Delsarte–Yudin bounds for 5 particles on a circle with the flat-topped repulsion exp(−(r/1.5)⁴)

N = 5 classical particles lie on the unit circle in ℝ², and r is the chord between two. The energy E sums exp(−(r/1.5)⁴) over all 10 pairs, and E₀ is its minimum. Particles may coincide.

Bounds, including those on the energy's second difference in N, are rounded outwards (lower ones down, upper ones up). Gaps and the slack on the trial come from the printed bounds, and shares of the slack are rounded so that they add up.

Write exp(−(r/1.5)⁴) as f(t), with t = x·y = 1 − r²/2. For a pair at the angle θ put P_k(t) = cos kθ. By the addition theorem, each structure factor S_k = 1 + (2/5) Σ_pairs P_k(t) is a sum of squares. For h = Σ c_k P_k,
E = 12.5 c₀ − 2.5 h(1) + Σ_pairs (f − h) + 2.5 Σ_(k≥1) c_k S_k,
so E₀ ≥ 12.5 c₀ − 2.5 h(1) if h ≤ f and c₁, c₂, … ≥ 0. Numerically f = 0.502 + 0.534 P₁ + 0.0325 P₂ − 0.0576 P₃ − 0.0149 P₄ + 0.00201 P₅ + 0.00124 P₆ + … The negative P₃ term rules out h = f.

Linear programs find h, and interval arithmetic proves h ≤ f. The dual optimum (uncertified) gives a particle w partners at each contact point t, and its first negative S_k shows the least degree worth trying next.
degree | t (w) with w ≥ 0.01 | f(t) | lower bound | next S_k ≤ −0.002 (k ≤ 30) | seconds
1 | −0.261 (4), 1 (0.03) | 0.285, 1 | 2.909 | S₂ = −2.4 | 0.01
2 | −0.5 (3.3), 1 (0.67) | 0.169, 1 | 3.075 | – | 0.03

The best of 300 descents puts the particles on 3 sites, to within r = 0.02: 2 sites holding 2 and 1 site holding 1. Pairs of sites lie at t = −0.674 (×1), −0.404 (×2). Its S_k start 0.076, 0.57, 4.6, 0.079, 1.2, 3.5. Its verified energy gives 3.075 ≤ E₀ ≤ 3.281. Random positions average 5.024, so the correlation energy (the amount that the upper bound saves) is 1.743. Relative to the correlation energy, the gap is 21% at degree 1 and 12% at 2.

A short certificate is exactly
h = 0.444 + 0.5 P₁ + 0.05 P₂,
with h ≤ f proved on 10 subintervals. It has h(1) = 0.994 against f(1) = 1, so E₀ ≥ 3.065. Its slack on the trial is 0.216. From unrounded values, the S_k supply 77.4% of that, including S₁ (44.1%) and S₂ (33.3%). The table shares out the rest, assigning the trial's pairs to the nearest local minimum of f − h.
t | P₁, P₂ | f | h | pairs | share of slack
−0.501 | −0.501, −0.498 | 0.169 | 0.169 | 8 | 17.0%
1 | 1, 1 | 1.000 | 0.994 | 2 | 5.6%

The same h gives E₀ ≥ 0.222N² − 0.497N for every N.
N | lower | trial's sites × occupancy | upper
3 | 0.5070000 | 3×1 | 0.5070400
4 | 1.564 | 1×2 + 2×1 | 1.804
5 | 3.065 | 2×2 + 1×1 | 3.281
6 | 5.0100 | 3×2 | 5.0282
7 | 7.399 | 1×3 + 2×2 | 7.657
With the best bounds for 5, this puts E₀(6) − 2E₀(5) + E₀(4) between 0.01 and 0.69.

Must particles come close? If all pairs have r ≥ r₀, h ≤ f is only needed there, and degree 30 gives E ≥ 3.175 for r₀ = 0.3, E ≥ 3.243 for r₀ = 0.4 and E ≥ 3.317 for r₀ = 0.5. The last exceeds the upper bound, so every ground state has a pair with r < 0.5.